A Landau-level droplet of seven spin-polarized fermions at L = 46 with Gaussian repulsion: bounds from smaller clusters

Seven spin-polarized fermions in the plane are restricted to one Landau level, with orbitals of angular momentum 0, 1, 2, … and total angular momentum L = 46, which leaves 860 states. A pair of relative angular momentum m (odd) has the energy V_m = (1/2)^m, as for a Gaussian potential in the lowest level. Bound the least interaction energy E.

Bounds are rounded outwards (lower ones down, upper ones up), the certificate's constant down, and the first term of each S(x) up. Gaps come from the printed numbers.

The energy is Σ V_m n_m, where n_m ≥ 0 is the mean number of pairs with that m, so conditions on the n_m bound it from below. The m of the 21 pairs sum to 7/2 times the part of L that isn't in the centre of mass, so Σ m n_m ≤ 7·46/2 = 161, a mean m ≤ 23/3. The optimum, on the convex hull of V_m, is n₇ = 14 and n₉ = 7, with V₇ = 1/128 and V₉ = 1/512, so E ≥ 14·(1/128) + 7·(1/512) → 0.12.

The guiding-centre structure factor at wave number √x is a mean square. Averaged over directions, that says S(x) = 3.5 exp(x/2) + Σ n_m L_m(x) ≥ 0, with Laguerre's L_m. With the first term rounded up, that optimum has S(0.5) ≈ 4.5 + 14·(−0.518) + 7·(−0.453) ≈ −5.9. Imposing it at 19 points up to x = 5 gives 0.98, at n₃ ≈ 5.72, n₅ ≈ 8.60, n₁₅ ≈ 6.33 and n₁₇ ≈ 0.342 (rounded afterwards). The rounded certificate is V_m ≥ 0.2186 − 0.0149 m + 0.242 L_m(0.5) + 0.0189 L_m(1.2) for m = 1, 3, …, 45, so E ≥ 21·0.2186 − 0.0149·161 − 0.242·4.5 − 0.0189·6.38 ≥ 0.98.

Clusters give another bound. Let e_k(M) be the least energy of k particles with angular momentum M. Any k of the seven have the same energy per pair as the whole, and a mean internal M ≤ 46(k − 1)/6, so the lower convex hull of e_k over all M ≤ 46 bounds that energy. Only M near the mean are listed, but the hull also takes in the others, bounded by diagonalization or by the hull for k − 1.
k = 3, mean M ≤ 46/3: for M = 11 to 20, e₃ ≥ 0.2111, 0.0885, 0.0885, 0.0885, 0.0354, 0.0354, 0.0354, 0.0145, 0.0145, 0.0145. The hull rests on M = 15 and 18, so E ≥ (21/3)·[(8/9)·0.0354 + (1/9)·0.0145] ≥ 0.23.
k = 4, mean M ≤ 23: for M = 18 to 28, e₄ ≥ 0.3196, 0.3196, 0.3109, 0.2966, 0.1796, 0.1796, 0.1768, 0.1768, 0.0975, 0.0975, 0.0971. The hull rests on M = 22 and 26, so E ≥ (21/6)·[(3/4)·0.1796 + (1/4)·0.0975] ≥ 0.55.
k = 5, mean M ≤ 92/3: for M = 26 to 35, e₅ ≥ 0.7468, 0.719, 0.7013, 0.6647, 0.4451, 0.4451, 0.4282, 0.4114, 0.3599, 0.3035. The hull rests on M = 30 and 35, so E ≥ (21/10)·[(13/15)·0.4451 + (2/15)·0.3035] ≥ 0.89.
k = 6, mean M ≤ 115/3: for M = 34 to 43, e₆ ≥ 1.3296, 1.1066, 1.1066, 1.1066, 1.0842, 0.8817, 0.8242, 0.8242, 0.8242, 0.7943. The hull rests on M = 35 and 40, so E ≥ (21/15)·[(1/3)·1.1066 + (2/3)·0.8242] ≥ 1.28.

From above, the best single configuration, in the orbitals 0, 1, 7, 8, 9, 10, 11, has n₁, n₃, …, n₁₅ ≈ 2.78, 4.27, 3.57, 3.08, 1.62, 0.89, 0.93, 1.28 and, from all its unrounded n_m, E ≤ 2.07. Diagonalization gives 1.42, 6.12, 3.43, 1.85, 1.78, 1.87, 1.64, 1.22 and E ≤ 1.60, with one unit of L in the centre of mass.
bound | largest matrix | E ≥ | gap/1.60 | time
pairs | 1 | 0.12 | 93% | –
pairs and S(x) | 1 | 0.98 | 39% | 20 ms
k = 3 | 33 | 0.23 | 86% | 10 ms
k = 4 | 206 | 0.55 | 66% | 60 ms
k = 5 | 1115 | 0.89 | 44% | 1 s
k = 6 | 1360 | 1.28 | 20% | 2 s

For L = 43 to 48, the best of these methods, rerun at each L (reaching k = 6, 6, 6, 6, 6 and 5, with clusters capped at 1,600 states), put E in [1.48, 1.91], [1.41, 1.83], [1.35, 1.60], [1.28, 1.60], [1.21, 1.60], [0.87, 1.54].